Klein–Gordon levels of a spinless particle in an inverse cube root, from both sides

In the continuum in two dimensions (ħ = c = 1, unit mass), (E − V)²ψ = (1 − ∇²)ψ with V = −0.5/r^(1/3). Bound the lowest positive E for m = 0, |m| = 1 and |m| = 2. Errors are relative to the binding energy 1 − E.

Bounds are rounded outwards (lower ones down, upper ones up). Errors come from the printed numbers.

In each sector, and for any φ(r), completing a square gives 1 − ∇² ≥ M = 1 + φ′ + (2|m| + 1)φ/r − φ². A solution needs (E − V)² ≥ M somewhere, and V ≤ 0, so E ≥ inf L with L = V + √M. From above, a trial energy E < 1 is at or above the level once ⟨(E − V)²⟩ ≥ 1 + ⟨p²⟩ in some state, so any reduced radial function u gives E ≤ ⟨V⟩ + √(1 + ⟨p²⟩ − ⟨V²⟩ + ⟨V⟩²). From a simple start, and with coefficients from convex optimization, each step adds the term that does best and can be rounded and proved in interval arithmetic, with near ties going to the shorter formula. A few of the others, picked by rank, are compared with it, using unrounded and uncertified optima. The tables give L at a few radii, the lower bound's error, and the time to round and prove it. Errors are measured from the middle of a validated node count's interval.

Take m = 0.
1. With φ = 0.4, M = 0.4/r + 0.84 and L ≥ 0.612, tightest at r ≈ 1.2.
2. Adding 1/(2 + r) removes 87% of the error. That gain would be 92% as large with e^(−0.5r) and 53% with r/(0.04 + r²). With φ = 0.59 − 0.73/(2 + r), M = 0.59/r + 0.6519 − 0.73/(r(2 + r)) + 0.8614/(2 + r) + 0.1971/(2 + r)² and L ≥ 0.6429, tightest at r ≈ 0.71 and 3.7.
3. Adding r/(0.2 + r) removes 86% of the error. That gain would be 83% as large with r/√(0.25 + r²) and 18% with 1/(5 + r). With φ = 0.4 − 0.652/(2 + r) + 0.1724r/(0.2 + r), M = 0.4/r + 0.84 + 0.3448/(0.2 + r) − 0.13792r/(0.2 + r) − 0.652/(r(2 + r)) + 0.5216/(2 + r) − 0.1724r/(0.2 + r)² − 0.02972176r²/(0.2 + r)² + 0.2248096r/((0.2 + r)(2 + r)) + 0.226896/(2 + r)² and L ≥ 0.64687, tightest at r ≈ 0.57 and 2.7.
4. Adding r/√(4 + r²) removes 39% of the error. That gain would be 65% as large with e^(−0.1r) and 22% with r e^(−5r). With φ = 0.46 − 0.77/(2 + r) + 0.167r/(0.2 + r) − 0.0353r/√(4 + r²), φ′ + φ/r = 0.46/r − 1.54/(r(2 + r)²) + 0.835(2 + 5r)/(1 + 5r)² − 0.0353(8 + r²)/(4 + r²)^(3/2) and L ≥ 0.64712, tightest at r ≈ 0.76 and 3.7.
A node count gives 0.647515 < E < 0.647516.
step | L(0.2) | L(0.79) | L(1.9) | L(3.7) | L(7) | error | time
1 | 0.830 | 0.619 | 0.621 | 0.650 | 0.686 | 10% | 20 ms
2 | 0.6861 | 0.6430 | 0.6440 | 0.6431 | 0.6457 | 1.3% | 60 ms
3 | 0.64946 | 0.64709 | 0.64709 | 0.64728 | 0.65200 | 0.18% | 0.2 s
4 | 0.64977 | 0.64715 | 0.64740 | 0.64712 | 0.64898 | 0.11% | 0.3 s
u = √r e^(−0.39r) has ⟨p²⟩ = 0.1521, ⟨V⟩ ≈ −0.41550 and ⟨V²⟩ ≈ 0.18917, so the root is about 1.06563 and E ≤ 0.6502 (0.76%). u = √r e^(−0.462√(r² + 1)) has ⟨p²⟩ ≈ 0.153881, ⟨V⟩ ≈ −0.419680 and ⟨V²⟩ ≈ 0.190396, so the root is about 1.067528 and E ≤ 0.64785 (0.095%). The Schrödinger level, near 0.65651 with its rest mass, is too high by about 2.6%.

Take |m| = 1.
1. With φ = 0.32, M = 0.96/r + 0.8976 and L ≥ 0.7511, tightest at r ≈ 4.5.
2. Adding r/(5 + r) removes 97% of the error. That gain would be 96% as large with e^(−0.2r). With φ = 0.148 + 0.3277r/(5 + r), M = 0.444/r + 0.978096 + 1.3108/(5 + r) − 0.0969992r/(5 + r) − 0.3277r/(5 + r)² − 0.10738729r²/(5 + r)² and L ≥ 0.75923, tightest at r ≈ 2.7 and 8.0.
3. Adding r e^(−0.5r) removes 74% of the error. That gain would be 87% as large with r/(4 + r²). With φ = 0.118 + 0.372r/(5 + r) + 0.017r e^(−0.5r), M = 0.354/r + 0.986076 + 1.488/(5 + r) − 0.087792r/(5 + r) + 0.068e^(−0.5r) − 0.012512r e^(−0.5r) − 0.372r/(5 + r)² − 0.138384r²/(5 + r)² − 0.012648r²e^(−0.5r)/(5 + r) − 0.000289r²e^(−r) and L ≥ 0.759441, tightest at r ≈ 5.6.
A node count gives 0.7595170 < E < 0.7595171.
step | L(1) | L(3.2) | L(5.5) | L(8.6) | L(10) | error | time
1 | 0.8629 | 0.7550 | 0.7522 | 0.7606 | 0.7647 | 3.5% | 10 ms
2 | 0.7698 | 0.75929 | 0.75935 | 0.75924 | 0.75935 | 0.12% | 80 ms
3 | 0.76156 | 0.759543 | 0.759442 | 0.759463 | 0.759463 | 0.032% | 0.2 s
u = r^(3/2) e^(−0.32r) has ⟨p²⟩ = 64/625 = 0.1024, ⟨V⟩ ≈ −0.288134 and ⟨V²⟩ ≈ 0.085967, so the root is about 1.048549 and E ≤ 0.76042 (0.38%). u = r^(3/2) e^(−0.373√(r² + 9)) has ⟨p²⟩ ≈ 0.1017568, ⟨V⟩ ≈ −0.2889071 and ⟨V²⟩ ≈ 0.0858746, so the root is about 1.0484987 and E ≤ 0.759592 (0.031%).

Take |m| = 2.
1. With φ = 0.3, M = 1.5/r + 0.91 and L ≥ 0.7972, tightest at r ≈ 9.0.
2. Adding r e^(−0.05r) removes 92% of the error. That gain would be 99.5% as large with 1/(5 + r). With φ = 0.15 + 0.02316r e^(−0.05r), M = 0.75/r + 0.9775 + 0.13896e^(−0.05r) − 0.008106r e^(−0.05r) − 0.0005363856r²e^(−0.1r) and L ≥ 0.80121, tightest at r ≈ 4.9 and 12.
3. Adding r/(20 + r) removes 32% of the error. That gain would be 85% as large with 1/(50 + r). With φ = 0.16 + 0.014r e^(−0.05r) + 0.141r/(20 + r), M = 0.8/r + 0.9744 + 0.084e^(−0.05r) − 0.00518r e^(−0.05r) − 0.000196r²e^(−0.1r) + 0.846/(20 + r) − 0.04512r/(20 + r) − 0.003948r²e^(−0.05r)/(20 + r) − 0.141r/(20 + r)² − 0.019881r²/(20 + r)² and L ≥ 0.80132, tightest at r ≈ 5.9 and 13.
A node count gives 0.8015535 < E < 0.8015536.
step | L(3) | L(6.3) | L(9.6) | L(14) | L(20) | error | time
1 | 0.8408 | 0.8008 | 0.7973 | 0.8011 | 0.8083 | 2.2% | 20 ms
2 | 0.80336 | 0.80136 | 0.80134 | 0.80140 | 0.80446 | 0.17% | 50 ms
3 | 0.80532 | 0.80134 | 0.80143 | 0.80135 | 0.80267 | 0.12% | 0.1 s
u = r^(5/2) e^(−0.29r) has ⟨p²⟩ = 0.0841, ⟨V⟩ ≈ −0.238557 and ⟨V²⟩ ≈ 0.058144, so the root is about 1.040608 and E ≤ 0.80206 (0.26%). u = r^(5/2) e^(−0.332√(r² + 25)) has ⟨p²⟩ ≈ 0.08334903, ⟨V⟩ ≈ −0.23877020 and ⟨V²⟩ ≈ 0.05802116, so the root is about 1.04035527 and E ≤ 0.801586 (0.016%).

Without the node counts, the best bounds above put the steps from one of these levels to the next between 0.11159 and 0.11248, and between 0.04172 and 0.04215.